Two spinless fermions in a box with two barriers, in one dimension

Two spinless fermions (ħ = m = 1) move in the continuum between hard walls at x = ±6, in the potential v(x) = 4χ[−2.5, −1.5] + 2χ[1.75, 2.25], where χ is 1 on its interval and 0 elsewhere. They have the Gaussian repulsion w(r) = 2 exp(−r²). E is the lowest level, and E′ the second level.

Bounds, including those on one-particle levels and Onsager's cost, are rounded outwards (lower ones down, upper ones up). Tabulated gaps come from the printed numbers.

The lowest one-particle levels are:
orbital | free wavenumber | energy to first order in v | certified at least
1 | (1/12)π | 0.03427 + 0.62298 | 0.22312
2 | (1/6)π | 0.13708 + 0.61701 | 0.32039
3 | (1/4)π | 0.30843 + 0.03535 | 0.33430
4 | (1/3)π | 0.54831 + 0.59429 | 0.94173
Dropping w gives E ≥ 0.22312 + 0.32039 = 0.54351.

Onsager: w is positive definite, so the two particles with countercharges 0.2 and 0.3 at −4 and 3.25 have energy ≥ 0, self-terms included. In place of their repulsion, v gains 0.2w(|x + 4|) + 0.3w(|x − 3.25|), at a cost of ½(2 + 0.2² + 0.3²)w(0) + 0.06w(7.25) ≤ 2.131. The new levels give E ≥ 0.283 + 0.565 − 2.131 = −1.283, worse than dropping w.

A preliminary trial state gives E ≤ 0.56. Bazley's inequality w ≥ P[P(w + c)⁻¹P]⁻¹P − c holds for any projection P and shift c > 0. If P keeps the orbital products with energy under the cutoff 0.56 + c, all others stay at or above 0.56, and a finite matrix gives the bound. For the orbitals (1,2) alone, ⟨w⟩ ≈ 0.399 − 0.379 ≈ 0.020 would become 1/1.957 − 0.5 ≈ 0.011 at c = 0.5. The cutoff 1.06 keeps (1,2), (1,3) and (2,3), where 1/(w + 0.5) ≈ [[1.957, 0.022, 0.004], [0.022, 1.986, 0.001], [0.004, 0.001, 1.995]]. From unrounded entries and orbital energies, H becomes [[0.5544, −0.0056, −0.0010], [−0.0056, 0.5610, −0.0004], [−0.0010, −0.0004, 0.6559]], which gives 0.551. The best trial state's main configurations in the first eight orbitals have these uncertified weights.
orbitals | energy | in that matrix's lowest state | in the best trial state
(1,2) | 0.22312 + 0.32039 = 0.54351 | 0.7522 | 0.6096
(1,3) | 0.22312 + 0.33430 = 0.55742 | 0.2477 | 0.3895
(2,4) | 0.32039 + 0.94173 = 1.26212 | left out | 0.0004
all others | – | 0.0001 | 0.0005

Rayleigh–Ritz gives upper bounds, and gaps are relative to w's effect, 0.00905.
c | cutoff | states | lower | upper | gap | time
0.5 | 1.06 | 3 | 0.5511 | 0.5534 | 25% | 40 ms
1 | 1.56 | 8 | 0.5519 | 0.5530 | 12% | 40 ms
3 | 3.56 | 27 | 0.55243 | 0.55265 | 2.4% | 40 ms
10 | 10.56 | 98 | 0.552485 | 0.552561 | 0.84% | 50 ms
30 | 30.56 | 317 | 0.552484 | 0.552560 | 0.84% | 0.15 s
So 0.552485 ≤ E ≤ 0.552560. Even without w, the enclosures of the orbital energies would leave a gap of 7.0×10⁻⁵. The trial state has ⟨w⟩ ≈ 0.00279 and largest natural occupations 0.999, 0.999, 0.001, 0.001.

The same method encloses the other states.
state | bound without w | main orbitals and weight | lower | upper | minus E
second level | 0.55742 | (1,3), 61% | 0.568789 | 0.568848 | [0.016229, 0.016363]
third level | 0.65469 | (2,3), over 99% | 0.656335 | 0.656392 | [0.103775, 0.103907]

Other repulsions give:
w | E | E′ − E
0.2 exp(−r²) | [0.54539, 0.54548] | [0.01266, 0.01283]
0.5 exp(−r²) | [0.54767, 0.54775] | [0.01172, 0.01187]
exp(−r²) | [0.55018, 0.55026] | [0.01202, 0.01217]
3 exp(−r²) | [0.55350, 0.55358] | [0.02128, 0.02143]